Bounds on the magnetization curve of the spin-1/2 Heisenberg antiferromagnet on the frustrated bilayer Lieb lattice, J = (1, 1, 1, 1)

Spins 1/2 sit on the infinite frustrated bilayer Lieb lattice. Its 2D cell has six sites (A1, A2, B1 to B4), and B1(0,−1) is B1 shifted by (0,−1) cells. Each cell's 19 bonds form four symmetry classes:
class 1, J₁ = 1: A1–B1, A1–B1(0,−1), A1–B4, A1–B4(−1,0), A2–B2, A2–B2(0,−1), A2–B3, A2–B3(−1,0) (in a layer, making separate nets)
class 2, J₂ = 1: A1–A2 (rungs, making dimers)
class 3, J₃ = 1: B1–B2, B3–B4 (rungs, making dimers)
class 4, J₄ = 1: A1–B2, A1–B2(0,−1), A1–B3, A1–B3(−1,0), A2–B1, A2–B1(0,−1), A2–B4, A2–B4(−1,0) (diagonals between the layers, making separate nets)
H = Σ J Sᵢ·Sⱼ − h Σ Sᶻᵢ counts each bond once, with ħ = 1. Bound the ground-state energy per site e at every h ≥ 0, and the field h* at which all spins become polarized.

Decimal bounds and ranges are rounded outwards (lower ends down, upper ends up). Gaps and the trial energy's size come from the rounded bounds.

Let c₁, c₂, c₃, c₄ be the mean of ⟨S·S⟩ over each class, and m that of ⟨Sᶻ⟩, which by site letter is m = (1/3)m(A) + (2/3)m(B). Then e = (4/3)c₁ + (1/6)c₂ + (1/3)c₃ + (4/3)c₄ − hm. A piece with total spin T has Tᶻ ≤ T, so any rising line under its levels, plotted against T, is an operator inequality in Tᶻ. Averaged over the piece's symmetry copies, it holds for these means in any state. S₁, S₂, … are a piece's spins as listed, and a sum of spins shares its letter with its quantum number.

The bond A1–B1 has levels −3/4, 1/4 at T = 0, 1, so c₁ ≥ max[−3/4, m(A) + m(B) − 3/4].
The bond A1–A2 likewise gives c₂ ≥ max[−3/4, 2m(A) − 3/4].
The bond B1–B2 likewise gives c₃ ≥ max[−3/4, 2m(B) − 3/4].
The bond A1–B2 likewise gives c₄ ≥ max[−3/4, m(A) + m(B) − 3/4].
(a) On the 5-site piece {A1, A2, B3, B1, B2}, K = S₄+S₅, L = S₃+K and T = S₁+S₂+L give 2(S₁·S₂ + S₁·L + S₂·L) + 3S₄·S₅ = T(T+1) − L(L+1) + (3/2)K(K+1) − 15/4. Its lowest level for each T is −15/4, −3/4, 17/4 at T = 1/2, 3/2, 5/2, and Tᶻ averages to 2m(A) + 3m(B). So
  6c₁ + 2c₂ + 3c₃ + 6c₄ ≥ max[−15/4, 6m(A) + 9m(B) − 21/4, 10m(A) + 15m(B) − 33/4].
(b) On the eight-arm star {A1, B1, B2, B3, B4, B1(0,−1), B2(0,−1), B3(−1,0), B4(−1,0)}, K = S₂+…+S₉ and T = S₁+K give S₁·K = (1/2)T(T+1) − (1/2)K(K+1) − 3/8. Its lowest level for each T is −1, −3/2, −2, −5/2, 2 at T = 1/2, 3/2, 5/2, 7/2, 9/2, and Tᶻ averages to m(A) + 8m(B). So
  4c₁ + 4c₄ ≥ max[−5/2, (9/2)m(A) + 36m(B) − 73/4].

Minimizing e under these, with c₁ ≤ 1/4, c₂ ≤ 1/4, c₃ ≤ 1/4, c₄ ≤ 1/4, |m(A)| ≤ 1/2 and |m(B)| ≤ 1/2, gives a broken line:
h | optimal c₁, c₂, c₃, c₄ | optimal m(A), m(B) | e ≥
0 to 1 | 1/48, 1/4, −1/6, −31/48 | −3/16, 7/24 | −61/72 − (19/144)h
1 to 37/24 | 1/8, −3/8, 1/4, −3/4 | −1/2, 1/2 | −13/16 − (1/6)h
37/24 to 13/6 | −5/72, 1/4, 7/36, −5/9 | −5/18, 17/36 | −157/216 − (2/9)h
13/6 to 117/29 | −31/312, 1/4, 1/4, −41/78 | −19/78, 73/156 | −17/24 − (3/13)h
117/29 to 45/7 | −11/108, 1/4, 1/4, −25/108 | 1/18, 25/54 | −23/72 − (53/162)h
above 45/7 | 1/4, 1/4, 1/4, 1/4 | 1/2, 1/2 | 19/24 − (1/2)h
As e is concave in h, and its slope is at least −1/2, only the corners need proof, each by a positive combination of the inequalities. For example:
  h = 0: e = (1/18)(−c₂) + (1/9)(6c₁ + 2c₂ + 3c₃ + 6c₄) + (2/3)(c₁ + c₄) ≥ −1/72 − 5/12 − 5/12 = −61/72
  h = 13/6: e = (1/18)(−c₂) + (1/9)(6c₁ + 2c₂ + 3c₃ + 6c₄ − 6m(A) − 9m(B)) + (50/81)(c₁ + c₄) + (1/162)(8c₁ + 8c₄ − 9m(A) − 72m(B)) ≥ −1/72 − 7/12 − 125/324 − 73/324 = −29/24
  h = 45/7: e = (125/546)(−c₂) + (71/273)(−c₃) + (18/91)(6c₁ + 2c₂ + 3c₃ + 6c₄ − 10m(A) − 15m(B)) + (5/273)(8c₁ + 8c₄ − 9m(A) − 72m(B)) ≥ −125/2184 − 71/1092 − 297/182 − 365/546 = −407/168

Trial states give upper bounds. In the cone state the spins have azimuth 0° at A1, 0° at A2, 180° at B1, 180° at B2, 180° at B3, 180° at B4 in every cell, and one polar angle θ. So e ≤ −(13/24) sin²θ + (19/24) cos²θ − (1/2)h cos θ, which is least at cos θ = (3/16)h, up to 1.
State 1 has A1 and A2 down and the rest up: c₁ = −1/4, c₂ = 1/4, c₃ = 1/4, c₄ = −1/4 and m = 1/6, so e ≤ −13/24 − (1/6)h.
State 2 has each class-2 bond at its lowest level with T = Tᶻ = 0, and the other spins up: c₁ = 0, c₂ = −3/4, c₃ = 1/4, c₄ = 0 and m = 1/3, so e ≤ −1/24 − (1/3)h.
State 3 has all spins up: c₁ = 1/4, c₂ = 1/4, c₃ = 1/4, c₄ = 1/4 and m = 1/2, so e ≤ 19/24 − (1/2)h.

The pieces are added one at a time below. Gaps are relative to 0.541, the size of the trial energy at h = 0. The last column is what the inequalities allow once e is at most the trial energy, before that is rounded.
h | e ≥ from bonds | with (a) | with (b) | e ≤ | gap | m over its saturated value
0 | −2.375 | −0.987 | −0.848 | −0.541 (state 1) | 57% | ≤ 0.55
1 | −2.375 | −1.153 | −0.980 | −0.708 (state 1) | 50% | ≤ 0.62
2 | −2.375 | −1.320 | −1.172 | −0.875 (state 1) | 55% | 0.02 to 0.70
3 | −2.542 | −1.487 | −1.401 | −1.041 (state 1) | 67% | 0.12 to 0.81
4 | −2.709 | −1.653 | −1.632 | −1.375 (state 2) | 48% | 0.26 to 0.87
5 | −2.875 | −1.987 | −1.956 | −1.713 (cone) | 45% | 0.37 to 1.00
6 | −3.042 | −2.320 | −2.283 | −2.208 (state 3) | 14% | 0.57 to 1.00

Above h = 45/7 the lower bound equals the polarized state's energy, so h* ≤ 45/7. The cone is lower than that state up to h = 16/3. Small tilts εu, with u = 2, 2, −1, −1, −1, −1 on A1, A2, B1, B2, B3, B4, do better. As Σ(uᵢ − uⱼ)² is 72, 0, 0 and 72 by class, they change a cell's energy by ε²/2 times hΣSᵢuᵢ² − ΣJSᵢSⱼ(uᵢ − uⱼ)² = 6h − 36, which is negative for h < 6. So 6.000 ≤ h* ≤ 6.429.